The scattering length of the potential e^(−r) − e^(−6r) in the s wave, bounded by its Born series

In the continuum in three dimensions, H = −∇² + g v(r) (ħ = 1, mass ½), with v(r) = e^(−r) − e^(−6r). At zero energy and ℓ = 0 the radial function R approaches 1 − a/r. How tightly do N Born terms confine a at g = 4 and g = −1.34, and what changes with v multiplied by e^(−r)?

Bounds are rounded outwards (lower ones down, upper ones up), as is the limit on the eigenvalues x, but coefficients in formulas go to the nearest. Percentages, except shares of μ, come from the printed numbers.

Expand r R = Σ(−g)ⁿfₙ from the free solution f₀ = r. Later orders are bounded and solve −fₙ₊₁″ = v fₙ with fₙ₊₁(0) = 0. Then a = m₀g − m₁g² + m₂g³ − …, with mₙ = fₙ₊₁(∞).

v f₀ = r e^(−r) − r e^(−6r)
f₁ = 215/108 − (2 + r)e^(−r) + (1/108 + r/36)e^(−6r)
m₀ = 215/108 ≈ 1.990741
v f₁ = 215e^(−r)/108 − (2 + r)e^(−2r) − 215e^(−6r)/108 + (217/108 + 37r/36)e^(−7r) − (1/108 + r/36)e^(−12r)
f₂ = 13147475/10668672 − 215e^(−r)/108 + (3/4 + r/4)e^(−2r) + 215e^(−6r)/3888 − (1741/37044 + 37r/1764)e^(−7r) + (1/10368 + r/5184)e^(−12r)
m₁ = 13147475/10668672 ≈ 1.232344
m₂ ≈ 0.8304368, m₃ ≈ 0.5662171, m₄ ≈ 0.3868252, m₅ ≈ 0.2643617, m₆ ≈ 0.1806800

These are moments of a positive measure μ on the eigenvalues x of the Birman–Schwinger kernel K = √v (−∇²)⁻¹ √v, and a = ∫ g dμ/(1 + gx). Here Tr K = 35/36 ≈ 0.97222 and Tr K² = 61825/127008 ≈ 0.48678, which exceeds each x², so 0 < x < 1/1.43. For g > −1.43, Jensen's inequality for dμ shows that (215g/108)/(1 + 0.619038g) is below a for repulsion and above it for attraction. For x dμ it gives a ≤ 215g/108 − 1.23234g²/(1 + 0.673868g). For (1 − 1.43x)dμ, whose mean is (m₁ − 1.43m₂)/(m₀ − 1.43m₁) ≈ 0.196156, it gives a ≥ 0.317567g/(1 + 0.196156g) + 1.67317g/(1 + 100g/143). With m₀m₂ − m₁² ≈ 0.13451, m₀m₃ − m₁m₂ ≈ 0.10381 and m₁m₃ − m₂² ≈ 0.0081490, the two-point Gauss rule sharpens the first formula to (215g/108 + 0.303974g²)/(1 + 0.771732g + 0.0605817g²). Decimals are shown rounded, while these formulas, the Born sums and the bounds use unrounded ones. The tables use such rules for N moments, fixing nodes at the ends of the range as needed (Radau, Lobatto), and gaps are relative to a as found by direct integration.

At g = 4 the series diverges, its radius being below m₀/m₁ ≈ 1.615:
N | Born sum | lower | upper | gap
1 | 7.963 | 2.09 | 7.97 | 231%
2 | −11.75 | 2.29 | 2.78 | 19%
3 | 41.39 | 2.474 | 2.628 | 6.1%
4 | −103.6 | 2.5367 | 2.586 | 1.9%
5 | 292.6 | 2.5385 | 2.54300 | 0.18%
6 | −790.3 | 2.542251 | 2.54278 | 0.021%
7 | 2170 | 2.542261 | 2.5422868 | 0.0010%
Direct integration (uncertified) gives 2.5422845, so the upper bound has 89% of the slack at N = 4.

At g = −1.34 the sector has no bound state, since 1.34 < 1.43:
N | Born sum | lower | upper | gap
1 | −2.668 | −42.4 | −2.6 | 139%
2 | −4.880 | −37.9 | −15.6 | 78%
3 | −6.879 | −36.3 | −25.4 | 38%
4 | −8.704 | −34.7 | −28.41 | 22%
5 | −10.38 | −30.1 | −28.5543 | 5.4%
6 | −11.91 | −28.67 | −28.56159 | 0.38%
7 | −13.31 | −28.5640 | −28.5617413 | 0.0079%
Direct integration (uncertified) gives −28.5617452, so the four-term sum misses by 70% and the Gauss rule by 0.53%.

With v multiplied by e^(−r):
v f₀ = r e^(−2r) − r e^(−7r)
f₁ = 335/1372 − (1/4 + r/4)e^(−2r) + (2/343 + r/49)e^(−7r)
m₀ = 335/1372 ≈ 0.2441691
m₁ ≈ 0.03647737, m₂ ≈ 0.005907726, m₃ ≈ 0.0009670803
Now Tr K = 45/196 ≈ 0.22959, so 0 < x < 1/4.3. For g > −4.3, 0.192056g/(1 + 0.126828g) + 0.0521131g/(1 + 10g/43) ≤ a ≤ 335g/1372 − 0.0364774g²/(1 + 0.161956g). At g = 4 that is 0.6176 ≤ a ≤ 0.62249, around the integrated 0.621615, a gap of 0.79% instead of 6.1%. The Gauss rule (335g/1372 + 0.00854983g²)/(1 + 0.184410g + 0.00335449g²) gives a ≥ 0.621596. Numerically, the largest x is 1/6.096 instead of 1/1.463, and its share of μ 90% instead of 89%.